Weighted clusters for the spin-1/2 Heisenberg model in a field on the bond-decorated hexagonal close-packed lattice, J = (1, 1), h = 1.5

Spins 1/2 sit on the infinite hexagonal close-packed lattice with an extra site on every bond. Its 3D cell has 14 sites (A1, A2, B1 to B6, C1 to C6), and B3(0,1,0) is B3 shifted by (0,1,0) cells. Each cell's 24 bonds form two symmetry classes:
class 1, J₁ = 1: A1–B3, A1–B3(0,1,0), A1–B4, A1–B4(1,1,0), A1–B6, A1–B6(−1,0,0), A2–B1, A2–B1(−1,0,0), A2–B2, A2–B2(1,1,0), A2–B5, A2–B5(0,−1,0) (making sheets)
class 2, J₂ = 1: A1–C1, A1–C2, A1–C3, A1–C4, A1–C5, A1–C6(−1,0,0), A2–C1(0,−1,1), A2–C2, A2–C3(1,0,1), A2–C4(0,−1,0), A2–C5(0,0,1), A2–C6 (making a connected net)
H = Σ J Sᵢ·Sⱼ − h Σ Sᶻᵢ counts each bond once, with h = 1.5 and ħ = 1. Bound the ground-state energy per site, e.

Bounds are rounded outwards (lower ones down, upper ones up), and the levels in the term-by-term sum down. Gaps and percentages come from the printed numbers.

Let c₁, c₂ be the means of ⟨S·S⟩ over each class and m(A), m(B), m(C) those of ⟨Sᶻ⟩ over each letter's sites. Then e = (6/7)c₁ + (6/7)c₂ − (3/14)m(A) − (9/14)m(B) − (9/14)m(C). Let each bond take the field 0.125 |J| from an A site, 0.75 |J| from a B site and 0.75 |J| from a C site. One bond splits by its total Sᶻ, with levels −0.25 ± √(0.5² + 0.3125²), −0.1875, 0.6875. Term by term, e ≥ −(12/7) × 0.8397 > −1.4395.

Any state bounds e from above. These repeat a unit along the given cell vectors, perhaps with commuting or disjoint gates on top, so that interval arithmetic can evaluate them on the infinite lattice.
optimized unit | repeated by | e ≤
14 unentangled spins | (1,0,0) (0,1,0) (0,0,1) | −0.9642
14 spins with 24 commuting gates exp(−iθSᶻSᶻ), one a bond, in local axes | (1,0,0) (0,1,0) (0,0,1) | −1.0290
one 14-site cluster | (1,0,0) (0,1,0) (0,0,1) | −1.0015
one 14-site cluster joined by two 4-site gates | (1,0,0) (0,1,0) (0,0,1) | −1.0176

For Anderson's cluster bound, spread one cell's total couplings, 12 for c₁, 12 for c₂, −3 for m(A), −9 for m(B) and −9 for m(C), over the matching terms in a cluster, to make an operator W. Averaged over its symmetry copies, ⟨W⟩ = 14e in the ground state, so e ≥ λ/14 for its lowest eigenvalue λ. The weights can be tuned, and other terms added with weights that cancel over equivalent places, since neither changes that average. These are six of 50 clusters tried with tuned weights, each the best trade-off of bound and simplicity in its size range, except V, picked as a weaker contrast:
I, a class-1 bond with four of its twelve neighbours: A1, B3, B4, A1(0,−1,0), C2, C5
II, a class-2 bond with six of its twelve neighbours: A1, C1, B3(0,1,0), B4(1,1,0), C3, C5, B6, B6(−1,0,0)
III, a class-2 bond with eight of its twelve neighbours: A1, C1, C4, A2(0,1,−1), B3(0,1,0), B4(1,1,0), C3, C5, B6, B6(−1,0,0)
IV, a class-1 bond with ten of its twelve neighbours: A1, B3, B4, B6, B4(1,1,0), C2, C5, A1(0,−1,0), C3, C6(−1,0,0), C1, C4
V, a class-1 hexagon with six of its 30 neighbours: A1, B3, A1(0,−1,0), B6(−1,−1,0), A1(−1,−1,0), B4, C1, C4, C2(0,−1,0), C5(0,−1,0), C3(−1,−1,0), C6(−2,−1,0)
VI, A1 with its twelve neighbours and one further site: A1, B3(0,1,0), B3, C1, C4, B4, B4(1,1,0), B6(−1,0,0), B6, C2, C5, C3, C6(−1,0,0), A1(0,−1,0)

The table has certified lower bounds on e, with the number of free weights in brackets. The gap is from a row's best bound to the best trial state's energy, relative to that energy's magnitude, 1.0290.
cluster | sites | bonds by class | equal weights | tuned weights | added pair terms | added three-site terms | gap | seconds
I | 6 | 3+2 | −1.1654 | −1.1317 (4) | −1.1316 (8) | −1.1316 (10) | 10% | 0.4
II | 8 | 4+3 | −1.0927 | −1.0927 (4) | −1.0927 (16) | −1.0927 (51) | 6.2% | 0.5
III | 10 | 4+5 | −1.0992 | −1.0674 (8) | −1.0674 (28) | −1.0674 (94) | 3.7% | 1
IV | 12 | 5+6 | −1.0821 | −1.0507 (12) | −1.0507 (58) | not run | 2.1% | 2
V | 12 | 6+6 | −1.1297 | none free | none free | none free | 9.8% | 0.5
VI | 14 | 7+6 | −1.0774 | −1.0395 (16) | not run | not run | 1.0% | 13
On VI, tuned weights close 78% of the gap from −1.0774. The 10 sites of III beat the 12 of V by 0.0623.

Number the sites of IV from 1 to 12. Each row's terms share its weight evenly.
for | terms | equal weight | mean in a ground state of that W | tuned weight
c₁ | 1–2 | 2.4 | −0.206 | 4.1
c₁ | 1–3 | 2.4 | −0.310 | 1.9
c₁ | 1–4 | 2.4 | −0.310 | 1.9
c₁ | 1–5 | 2.4 | −0.310 | 1.9
c₁ | 2–8 | 2.4 | −0.642 | 2.2
c₂ | 1–6, 1–7 | 4 | −0.297 | 4
c₂ | 1–9, 1–10 | 4 | −0.297 | 4
c₂ | 1–11, 1–12 | 4 | −0.297 | 4
m(A) | 1 | −1.5 | −0.407 | −1.8
m(A) | 8 | −1.5 | −0.292 | −1.2
m(B) | 2 | −2.25 | 0.292 | −9.9
m(B) | 3 | −2.25 | 0.488 | 0.3
m(B) | 4 | −2.25 | 0.488 | 0.3
m(B) | 5 | −2.25 | 0.488 | 0.3
m(C) | 6, 7 | −3 | 0.490 | −3
m(C) | 9, 10 | −3 | 0.490 | −3
m(C) | 11, 12 | −3 | 0.490 | −3
Equal weights let c₁ be −0.642 on 2–8 but −0.206 on the equivalent 1–2. Tuning gives these two terms the weights 2.2 and 4.1, and both means become −0.307 in a mixture of the tuned W's lowest states. For total Sᶻ = 3, 4, 5, 6, W's lowest levels are −14.4638, −14.7088, −14.7117, −4.5000, and no other sector goes below the least of them. With these rounded weights, interval Cholesky factorization proves W ≥ −14.7118, so e ≥ −1.0509. The table's −1.0507 comes from a separate certificate, with the weights tuned to seven decimals.

The best lower bound is the table's entry for VI with tuned weights, whose certificate isn't printed. So −1.0395 ≤ e ≤ −1.0290, which is 0.0648 to 0.0753 below the unentangled state's −0.9642.
uncertified mean | optimum of cluster VI | best trial state | difference × coefficient in e
c₁ | −0.2836 | −0.2882 | −0.0039
c₂ | −0.2981 | −0.2882 | 0.0085
m(A) | −0.4125 | −0.4379 | 0.0054
m(B) | 0.4876 | 0.4891 | −0.0010
m(C) | 0.4912 | 0.4891 | 0.0014
The last column adds up to 0.0104, which differs from cluster VI's gap of 0.0105 owing to rounding.

Retuning cluster IV, without added terms, at other values of h gives these bounds, beside some of its uncertified means:
h | e ≥ | m(A) | m(B) | m(C)
0 | −0.5182 | 0.00 | 0.00 | 0.00
0.5 | −0.6945 | −0.40 | 0.47 | 0.49
1 | −0.8723 | −0.41 | 0.48 | 0.49
2 | −1.2294 | −0.40 | 0.48 | 0.49
2.5 | −1.4086 | −0.40 | 0.48 | 0.49
3.5 | −1.7678 | −0.40 | 0.48 | 0.49
Used as a trial state at another h, the original ground state has energy e + (−(1/7)m(A) − (3/7)m(B) − (3/7)m(C))(h − 1.5), which can't be below that row's bound. Since e ≤ −1.0290, h = 3.5 gives (1/7)m(A) + (3/7)m(B) + (3/7)m(C) ≤ (−1.7678 + 1.0290)/(−2) ≤ 0.370 and h = 0 gives (1/7)m(A) + (3/7)m(B) + (3/7)m(C) ≥ (−0.5182 + 1.0290)/1.5 ≥ 0.340.